Limits on short-range order in an alloy on the breathing pyrochlore lattice

The infinite breathing pyrochlore lattice has sites (0,0,0), (2,2,0), (2,0,2), (0,2,2), repeated with periods (5,5,0), (5,0,5) and (0,5,5), with metric R² = x² + y² + z². A fraction θ of the sites hold solute atoms (n = 1), and the rest host atoms (n = 0). Each symmetry class of pairs has a mean P = ⟨nᵢnⱼ⟩ and a Warren–Cowley parameter α = (P − θ²)/(θ − θ²).

class | R² | example | pairs per site
1 | 8 | (0,0,0) to (2,2,0) | 3/2
2 | 18 | (−3,−3,0) to (0,0,0) | 3/2
4 | 50 | (0,0,0) to (−5,5,0) | 3
4′ | 50 | (0,0,0) to (5,5,0) | 3

Bound α₄′ from both sides, over all arrangements with (θ, α₁, α₂, α₄) = (1/3, 0.25, 0.8, 0) or (1/4, 0, 0.7, −0.3).

An inequality that holds in every state of a small cluster can be averaged over all the cluster's symmetry images. That makes it a linear constraint on the moments (θ, P₁, P₂, P₄, P₄′) in any configuration, periodic or not. Below, a, b, c, … are the values on a cluster's sites, in order, and brackets give the classes of their pairs. Coexisting domains of periodic structures attain any weighted mean of their moments.

For (1/3, 0.25, 0.8, 0), P = (1 + 2α)/9.
On the regular tetrahedron a (0,0,0), b (2,2,0), c (2,0,2), d (0,2,2) [all pairs in class 1], the integer N = a+b+c+d has ⟨N⟩ = 4θ and ⟨N²⟩ = 4θ + 12P₁, so (N−1)(N−2) ≥ 0 gives L₁ = 1 − 4θ + 6P₁ ≥ 0.
P₁ = (4θ + L₁ − 1)/6 ≥ 1/18, so α₁ ≥ −1/4. Let I be solute atoms only where x + y ≡ 0 mod 5 (4-site cell, space group R3m), with moments (1/4, 0, 0, 1/4, 1/4). Let II be solute atoms only where y ≡ 0 mod 5 (4-site cell, space group Imm2), with moments (1/2, 1/6, 1/6, 1/2, 1/2). The mixture (2/3) I + (1/3) II attains it.
On (0,0,0), (2,2,0) [in class 1], L₂ = ⟨b(1−a)⟩ = θ − P₁ ≥ 0.
P₁ = θ − L₂ ≤ 1/3, so α₁ ≤ 1. Let III be the pure host, with moments (0, 0, 0, 0, 0). Let IV be the pure solute, with moments (1, 1, 1, 1, 1). The mixture (2/3) III + (1/3) IV attains it.

Now fix α₁ = 0.25, so that P₁ = 1/6.
On the regular tetrahedron a (0,−3,−3), b (−3,0,−3), c (−3,−3,0), d (0,0,0) [all pairs in class 2], N = a+b+c+d has ⟨N⟩ = 4θ and ⟨N²⟩ = 4θ + 12P₂, so (N−1)(N−2) ≥ 0 gives L₃ = 1 − 4θ + 6P₂ ≥ 0.
P₂ = (4θ + L₃ − 1)/6 ≥ 1/18, so α₂ ≥ −1/4. Let V be solute atoms only at (5,2,−3), (0,0,0), (−8,2,0), (−8,0,2), (0,2,2), (5,0,5), (7,2,5), (−3,0,7), with periods (10,10,0), (10,0,10), (0,10,10) (32-site cell, space group I-4c2), with moments (1/4, 1/12, 0, 0, 1/12). Let VI be solute atoms only where y ≡ 0 mod 2 (8-site cell, space group P-4m2), with moments (1/2, 1/2, 1/6, 1/6, 1/6). The mixture (2/3) V + (1/6) II + (1/6) VI attains it.
On (−3,−3,0), (0,0,0) [in class 2], L₄ = ⟨a(1−b)⟩ = θ − P₂ ≥ 0.
P₂ = θ − L₄ ≤ 1/3, so α₂ ≤ 1. Let VII be solute atoms only at (0,−3,−3), (−3,0,−3), (−3,−3,0), (0,0,0), with periods (10,0,0), (0,10,0), (0,0,10) (16-site cell, space group P-43m), with moments (1/4, 0, 1/4, 0, 0). The mixture (1/6) III + (2/3) VII + (1/6) IV attains it.

Now fix α₂ = 0.8, so that P₁ = 1/6 and P₂ = 13/45.
On a (2,2,0), b (0,0,0), c (−3,0,−3), d (2,5,−3) [ab in class 1; bc, da in 2; cd in 4], one of a = b, b = c, c ≠ d, d = a must fail. Their failure rates obey (2θ − 2P₁) + 2(2θ − 2P₂) + (1 − 2θ + 2P₄) ≥ 1, or L₅ = 2θ − P₁ − 2P₂ + P₄ ≥ 0.
P₄ = P₁ + 2P₂ + L₅ − 2θ ≥ 7/90, so α₄ ≥ −3/20. Let VIII be solute atoms only at (0,−3,−3), (−3,0,−3), (−3,−3,0), (0,0,0), (2,2,0), (5,−3,2), (2,0,2), (0,2,2), (2,−3,5), (5,0,5), with periods (5,10,−5), (−5,10,5), (5,0,15) (32-site cell, space group Fmm2), with moments (5/16, 1/8, 1/4, 1/48, 5/48). Let IX be solute atoms only at (0,−3,−3), (−3,0,−3), (5,2,−3), (−3,−3,0), (0,0,0), (2,2,0), (5,5,0), (−8,0,2), (2,0,2), (0,2,2), (−3,2,5), (0,5,5), with periods (10,5,−5), (10,−5,5), (5,10,5) (24-site cell, space group P1), with moments (1/2, 1/3, 5/12, 1/6, 11/36). The mixture (7/45) III + (13/45) VII + (4/45) VIII + (7/15) IX only reaches −17/120.
On a (5,0,−5), b (7,0,−3), c (5,2,−3), d (5,−5,0), e (7,−3,0), f (0,0,0), g (2,2,0), k (5,−3,2), l (2,0,2), add these lines, whose means follow the arrows:
  2(b + c + e + g + k + l) + a + d + f → 15θ
  ab + ac + bc + de + dk + ek + fg + fl + gl → 9P₁
  −4(be + cg + kl) → −12P₂
  −(ad + af + df) − 3(bl + ck + eg) → −12P₄
  bg + bk + ce + cl + el + gk − (ae + ag + bd + cf + dl + fk) → 0, in a further class 3, with R² = 38
Over 2⁹ states the least sum is 0, so L₆ = 5θ + 3P₁ − 4P₂ − 4P₄ ≥ 0.
P₄ = (5θ + 3P₁ − 4P₂ − L₆)/4 ≤ 91/360, so α₄ ≤ 51/80. Let X be solute atoms only at (0,−3,−3), (−3,0,−3), (−3,−3,0), (0,0,0), (−8,2,0), (−5,5,0), (−8,0,2), (0,2,2), (−3,5,2), (5,7,2), (0,−5,5), (2,−3,5), (−5,0,5), (−3,2,5), (0,5,5), (5,2,7), with periods (10,10,0), (10,0,10), (0,10,10) (32-site cell, space group P1), with moments (1/2, 1/6, 3/8, 3/8, 1/8). Let XI be solute atoms only at (2,−3,−5), (0,5,−5), (5,−8,−3), (2,−5,−3), (0,−3,−3), (−3,0,−3), (−5,2,−3), (2,−8,0), (5,−5,0), (−3,−3,0), (7,−3,0), (0,0,0), (−8,2,0), (−5,5,0), (−5,−3,2), (5,−3,2), (−8,0,2), (2,0,2), (0,2,2), (−3,5,2), (7,5,2), (2,−3,5), (−5,0,5), (5,0,5), (−3,2,5), (0,5,5), (0,−3,7), (−3,0,7), (5,2,7), (2,5,7), (0,0,10), (2,2,10), with periods (10,0,−10), (5,10,15), (5,−10,15) (64-site cell, space group Imm2), with moments (1/2, 5/24, 7/16, 1/3, 5/24). The mixture (53/135) III + (22/135) X + (52/135) XI + (8/135) IV only reaches 223/360.

Now fix α₄ = 0, so that P₁ = 1/6, P₂ = 13/45 and P₄ = 1/9.
On (−3,−3,0), (0,0,0), (2,2,0) [bc in 1; ab in 2; ac in 4′], (a−b+c)(a−b+c−1) ≥ 0 gives L₇ = θ − P₁ − P₂ + P₄′ ≥ 0.
P₄′ = P₁ + P₂ + L₇ − θ ≥ 11/90, so α₄′ ≥ 1/20. Let XII be solute atoms only at (0,0,0), (2,2,0), (2,0,2), (0,2,2), with periods (10,0,0), (0,10,0), (0,0,10) (16-site cell, space group P-43m), with moments (1/4, 1/4, 0, 0, 0). Let XIII be solute atoms only at (0,−3,−3), (−3,0,−3), (−3,−3,0), (0,0,0), (−8,2,0), (2,2,0), (−5,5,0), (2,0,2), (0,2,2), (−3,5,2), (2,−3,5), (5,0,5), (0,5,5), (0,−3,7), (5,2,7), (2,5,7), with periods (0,10,0), (10,0,10), (10,0,−10) (32-site cell, space group P2₁), with moments (1/2, 3/8, 3/8, 5/24, 1/4). The mixture (1/10) III + (8/15) VII + (2/45) XII + (4/15) XIII + (1/18) IV attains it.
On a (5,−8,−3), b (2,−5,−3), c (0,−3,−3), d (−3,0,−3), e (5,−5,0), f (0,0,0), g (5,−3,2), k (2,0,2), l (5,0,5), add:
  2(a + d + l) → 6θ
  bc + eg + fk → 3P₁
  −(ab + ae + cd + df + gl + kl) → −6P₂
  bk + cg + ef → 3P₄
  −(ac + ag + bd + dk + el + fl) → −6P₄′
Over 2⁹ states the least sum is 0, so L₈ = 2θ + P₁ − 2P₂ + P₄ − 2P₄′ ≥ 0.
P₄′ = (2θ + P₁ − 2P₂ + P₄ − L₈)/2 ≤ 11/60, so α₄′ ≤ 13/40. Let XIV be solute atoms only at (2,7,−5), (0,−3,−3), (−3,0,−3), (−3,−3,0), (0,0,0), (−5,−3,2), (−8,0,2), (0,2,2), (−3,5,2), (−5,0,5), (−3,2,5), (0,5,5), (2,−5,7), with periods (10,10,10), (10,−10,10), (−10,10,10) (64-site cell, space group R3m), with moments (13/64, 1/32, 3/16, 1/32, 3/64). Let XV be solute atoms only at (0,0,−10), (7,2,−5), (2,7,−5), (0,−3,−3), (−3,0,−3), (−3,−3,0), (0,0,0), (2,2,0), (7,7,0), (0,−8,2), (−3,−5,2), (−5,−3,2), (5,−3,2), (−8,0,2), (12,0,2), (0,2,2), (−3,5,2), (0,12,2), (0,−5,5), (2,−3,5), (−5,0,5), (5,0,5), (−3,2,5), (0,5,5), (0,−3,7), (−3,0,7), (0,0,10), with periods (10,10,−10), (5,5,20), (−5,20,5) (100-site cell, space group Cm), with moments (27/100, 2/25, 11/50, 11/150, 37/300). Let XVI be solute atoms only at (7,2,−5), (2,7,−5), (0,−3,−3), (−3,0,−3), (−5,−5,0), (−3,−3,0), (0,0,0), (2,2,0), (7,7,0), (0,−8,2), (−3,−5,2), (−5,−3,2), (5,−3,2), (−8,0,2), (2,0,2), (0,2,2), (−3,5,2), (0,−5,5), (2,−3,5), (−5,0,5), (5,0,5), (−3,2,5), (0,5,5), (2,−5,7), (0,−3,7), (−3,0,7), (−5,2,7), (0,0,10), with periods (10,10,10), (10,−10,10), (−10,10,10) (64-site cell, space group I-43m), with moments (7/16, 1/4, 3/8, 1/8, 1/4). Let XVII be solute atoms only at (2,0,−8), (0,2,−8), (0,−5,−5), (5,0,−5), (−3,2,−5), (2,7,−5), (0,−3,−3), (−3,0,−3), (7,0,−3), (−5,2,−3), (5,2,−3), (2,5,−3), (−3,−3,0), (7,−3,0), (0,0,0), (10,0,0), (−8,2,0), (2,2,0), (−5,5,0), (5,5,0), (7,−5,2), (5,−3,2), (2,0,2), (0,2,2), (−3,5,2), (−5,7,2), (2,−3,5), (5,0,5), (−3,2,5), (0,5,5), (2,−5,7), (0,7,7), with periods (10,10,10), (10,−10,10), (−10,10,10) (64-site cell, space group C2), with moments (1/2, 1/4, 7/16, 5/24, 7/24). The mixture (377/1890) III + (32/315) XIV + (25/378) XV + (326/945) XVI + (272/945) XVII only reaches 1633/5040. These bounds on α₄′ span 18% of a lone pair's range, −1/2 to 1. They rule out α₄′ = 0.

For (1/4, 0, 0.7, −0.3), P = (1 + 3α)/16, so P₁ = 1/16, P₂ = 31/160 and P₄ = 1/160.
P₄′ = P₁ + P₂ + L₇ − θ ≥ 1/160, so α₄′ ≥ −3/10. The mixture (3/160) III + (3/4) VII + (9/40) XII + (1/160) IV attains it.
On the tetrahedron a (0,−3,−3), b (0,0,0), c (−5,5,0), d (−5,0,5) [ab in 2; bc, bd, cd in 4; ac, ad in a further class 8, with R² = 98], N = b+c+d−a has ⟨N⟩ = 2θ and ⟨N²⟩ = 4θ − 2P₂ + 6P₄ − 4P₈, so N(N−1) ≥ 0 gives θ − P₂ + 3P₄ − 2P₈ ≥ 0. On the tetrahedron a (0,−3,−3), b (0,0,0), c (5,5,0), d (5,0,5) [ab in 2; cd in 4; bc, bd in 4′; ac, ad in 8], N = a−b+c+d has ⟨N⟩ = 2θ and ⟨N²⟩ = 4θ − 2P₂ + 2P₄ − 4P₄′ + 4P₈, so N(N−1) ≥ 0 gives θ − P₂ + P₄ − 2P₄′ + 2P₈ ≥ 0. Adding these two cancels P₈ and leaves 2θ − 2P₂ + 4P₄ − 2P₄′ ≥ 0, or L₉ = θ − P₂ + 2P₄ − P₄′ ≥ 0.
P₄′ = θ − P₂ + 2P₄ − L₉ ≤ 11/160, so α₄′ ≤ 1/30. Let XVIII be solute atoms only at (0,−3,−3), (−3,0,−3), (−3,−3,0), (0,0,0), (2,0,2), (5,7,2), (5,0,5), (2,7,5), with periods (10,10,0), (10,0,10), (0,10,10) (32-site cell, space group I-4m2), with moments (1/4, 1/12, 1/6, 0, 1/12). Let XIX be solute atoms only at (5,−3,−8), (−3,5,−8), (0,−5,−5), (0,−3,−3), (−3,0,−3), (5,2,−3), (2,5,−3), (−13,−3,0), (−3,−3,0), (−10,0,0), (0,0,0), (2,2,0), (5,5,0), (2,12,0), (5,15,0), (0,−18,2), (7,−5,2), (−18,0,2), (0,2,2), (−5,7,2), (−10,5,5), (−8,7,5), (−5,10,5), (−5,2,7), (−8,5,7), (7,7,10), (5,−3,12), (2,0,12), (−3,5,12), (0,0,20), with periods (10,10,−10), (15,0,15), (0,15,15) (108-site cell, space group P3₁), with moments (5/18, 2/27, 2/9, 1/54, 1/12). The mixture (3/80) III + (7/40) VII + (9/20) XVIII + (27/80) XIX only reaches 1/60. These bounds on α₄′ span 25% of a lone pair's range, −1/3 to 1.

The searches whose results were kept took 2 s.